How much charge puts MgH¹²⁺'s 1sσ level at −800/9?

An electron in ℝ³ has H = −½Δ − λ(12/r_A + 1/r_B) in atomic units, with A and B fixed 0.3 apart. 1sσ is the lowest level with axial angular momentum 0. We enclose the coupling λ at which its energy is −800/9.

Bounds are rounded outwards (lower ones down, upper ones up), and the denominator ⟨P·WP⟩ is rounded down. Gaps come from the printed bounds.

Put ξ = (r_A+r_B)/0.3, η = (r_B−r_A)/0.3 and ψ = e^(−2ξ)P(ξ,η). Times 2r_Ar_B, the equation becomes LP = λWP, with W = 3.9ξ + 3.3η ≥ 0.6 and
LP = −(ξ²−1)(P_ξξ − 4P_ξ) − 2ξ(P_ξ − 2P) − (1−η²)(P_ηη − 4P) + 2ηP_η.
L is symmetric for the weight e^(−4ξ), under which ξ and η are independent, with ⟨ξ⟩ = 5/4, ⟨ξ²⟩ = 13/8, ⟨η²⟩ = 1/3, ⟨η⁴⟩ = 1/5, ⟨η⁶⟩ = 1/7, ⟨η⁸⟩ = 1/9, ⟨η¹⁰⟩ = 1/11 and ⟨η¹²⟩ = 1/13.

λ is the lowest eigenvalue of this problem, and Temple's bound needs a floor ρ under the second. The values of 1/λ are the eigenvalues of the attraction relative to −½Δ + 800/9. For one charge Z they are (3/40)Z times 1 (once), 1/2, 1/3, …, from hydrogen's levels at m = 0. By Weyl's inequality, the sum's second is at most A's second plus B's first. So 1/λ₂ ≤ (9/10)(1/2) + (3/40)(1), and ρ = 40/21 will do. Adding the two top ones already gives λ ≥ 40/39.

L acts as
L(1) = 4 + 4ξ − 4η²,
L(η) = 6η + 4ξη − 4η³,
L(η²) = −2 + 10η² + 4ξη² − 4η⁴,
L(η³) = −6η + 16η³ + 4ξη³ − 4η⁵,
L(η⁴) = −12η² + 24η⁴ + 4ξη⁴ − 4η⁶,
so P = 2 + 4η + 4η² + 3η³ + η⁴ has LP = 8ξ + 6η + 16ξη + 20η² + 16ξη² + 32η³ + 12ξη³ + 8η⁴ + 4ξη⁴ − 12η⁵ − 4η⁶ and WP = 7.8ξ + 6.6η + 15.6ξη + 13.2η² + 15.6ξη² + 13.2η³ + 11.7ξη³ + 9.9η⁴ + 3.9ξη⁴ + 3.3η⁵.
Then ⟨P·LP⟩/⟨P·WP⟩ ≈ 207.655/190.706, the mean, is between 1.0888 and 1.0889, so λ ≤ 1.0889. The residual f = LP − 1.09WP is
−0.502ξ − 1.194η − 1.004ξη + 5.612η² − 1.004ξη² + 17.612η³ − 0.753ξη³ − 2.791η⁴ − 0.251ξη⁴ − 15.597η⁵ − 4η⁶.
Averaged over η, f² is about 3.730 − 3.988ξ + 1.638ξ², and its exact coefficients give ⟨f²⟩ ≤ 1.41. The variance is at most ⟨f²/W⟩/⟨P·WP⟩, and W ≥ 0.6 puts that under 1.41/(0.6×190.706) ≤ 0.0124. Temple's bound, mean − variance/(ρ − mean), is λ ≥ 1.0888 − 0.0124/(40/21 − 1.0889) ≥ 1.073.

Goerisch's device recovers what W ≥ 0.6 wastes: for any polynomial w, ⟨f²/W⟩ ≤ 2⟨fw⟩ − ⟨Ww²⟩ + ⟨(f−Ww)²⟩/0.6. From 2.35 at w = 0, the best w of degrees (0,1) in ξ and η gives 2.15 (λ ≥ 1.0749), (1,2) gives 1.64 (λ ≥ 1.0782), (1,4) gives 0.600 (λ ≥ 1.0849), (2,6) gives 0.443 (λ ≥ 1.0859) and (4,8) gives 0.434 (λ ≥ 1.0860).

At w = 0, dropping any term but the 2 from 2 + 4η + 4η² + 3η³ + η⁴ leaves only λ ≤ 1.25 without 4η, only λ ≤ 1.21 without 4η², [0.46, 1.13] without 3η³ and [0.96, 1.10] without η⁴.

Lehmann's method maximizes Temple's bound over all P of given degrees in ξ and η, still with ρ = 40/21. The small w has the same degrees as P, and the large w, which the gap refers to, one more in ξ and two more in η. Each row raises whichever degree turns out to help more.
degrees | λ ≥ (small w) | λ ≥ (large w) | λ ≤ | gap/λ | time
(0,0) | none | none | 1.573 | – | 2 ms
(0,1) | 0.358 | 0.997 | 1.193 | 18% | 3 ms
(0,2) | 1.006 | 1.070 | 1.104 | 3.1% | 4 ms
(0,3) | 1.0732 | 1.0841 | 1.0897 | 0.51% | 6 ms
(0,4) | 1.08550 | 1.08762 | 1.08830 | 0.062% | 9 ms
(0,5) | 1.08710 | 1.08807 | 1.08823 | 0.015% | 10 ms
(1,5) | 1.088055 | 1.088135 | 1.088172 | 0.0034% | 30 ms
(1,6) | 1.0881309 | 1.0881625 | 1.0881684 | 0.00054% | 50 ms
(2,6) | 1.0881624 | 1.0881661 | 1.0881676 | 0.00014% | 0.1 s

By scaling, charges 12 and 1 at the distance 0.3λ have the energy (−800/9)/λ². By the virial theorem, distance times energy falls as they part, so MgH¹²⁺ at 0.3 has 1sσ above (−800/9)/1.088166 ≥ −81.69.